The low levels of Li₃H⁹⁺ as a piece of the diamond lattice

Nuclei 1–4, of charges 3, 3, 1, 3, are fixed at (0,0,0), (0,2,2), (1,1,1) and (2,0,2), in units of 1/√3. An electron in ℝ³, at distances r₁, …, r₄ from them, has H = −½Δ − 3/r₁ − 3/r₂ − 1/r₃ − 3/r₄ in atomic units. Which levels lie below −4.805, and in what order?

Bounds are rounded outwards (lower ones down, upper ones up). Gaps come from the printed bounds.

The point group C₃v makes the sites within {1,2,4} equivalent. Its 3 symmetry sectors are named here by a function that belongs to each, about the centroid, (s) being the invariant one; (x−y) is 2-fold. The second level of (s) is called 2(s). One s orbital on each of the 4 sites spans 2×(s) and (x−y).

The table gives the distances Rᵢⱼ and, from their unrounded values, the potential of the other charges Zⱼ and ⟨H⟩ (rounded up) in each nucleus's own 1s orbital.
site | to 1 | to 2 | to 3 | to 4 | Σ Zⱼ/Rᵢⱼ | 1s energy
1 | 0 | 1.63 | 1 | 1.63 | 4.67 | −9.16
3 | 1 | 1 | 0 | 1 | 9.00 | −7.06

By Birman–Schwinger, the levels below −(3.1)²/2 are as many as the eigenvalues above 3.1 of Σ ZᵢPᵢₙ/n, where Zᵢ is site i's charge and Pᵢₙ projects on its shell n of Sturmians (hydrogen orbitals with exponent 3.1) in the inner product of −½Δ + 4.805. Past shell N, replacing 1/n by 0 can only lower that count, and by 1/(N+1) only raise it. The larger count is finite once 10/(N+1) < 3.1, from N = 3 on. Interval arithmetic gives these numbers of levels in each sector, and of states in all:
N | (s) | (x−y) | others | states | time
2 | ≥1 | ≥0 | ≥0 | ≥1 | 5 ms
3 | 1–4 | 1–4 | 0–1 | 3–13 | 10 ms
4 | 2–4 | 1–2 | 0 | 4–8 | 20 ms
6 | 3 | 2 | 0 | 7 | 50 ms
So exactly 7 states, not counting spin, lie below −4.805.

Moving the exponent from 3.1 until a count changes encloses each level E.
level | N=4 (0.1 s) | N=8 (0.4 s) | N=13 (5.2 s) | functions | last gap/(−E)
1(s) | [−10.7, −9.2] | [−10.06, −9.85] | [−9.995, −9.936] | 640 | 0.6%
2(s) | [−7.10, −5.59] | [−6.37, −6.16] | [−6.294, −6.238] | 640 | 0.9%
3(s) | [−5.94, −4.46] | [−5.76, −5.64] | [−5.723, −5.693] | 640 | 0.5%
1(x−y) | [−10.1, −7.3] | [−9.14, −8.75] | [−9.02, −8.91] | 1089 | 1%
2(x−y) | [−5.59, −3.94] | [−5.253, −5.158] | [−5.224, −5.199] | 1089 | 0.5%
Of 6 pairs of levels in different sectors, these columns order 3, 6 and 6. N = 13 proves 1(s) < 1(x−y) < 2(s) < 3(s) < 2(x−y).

The first excitation, to 1(x−y), costs between 0.916 and 1.09.

With all lengths times 2, N = 13 gives 1(s) in [−7.02, −6.66], 1(x−y) in [−7.01, −6.63], 2(s) in [−4.805, −4.747], 3(s) in [−3.799, −3.786] and 2(x−y) in [−3.806, −3.759]. These enclosures don't show that any pair changes order.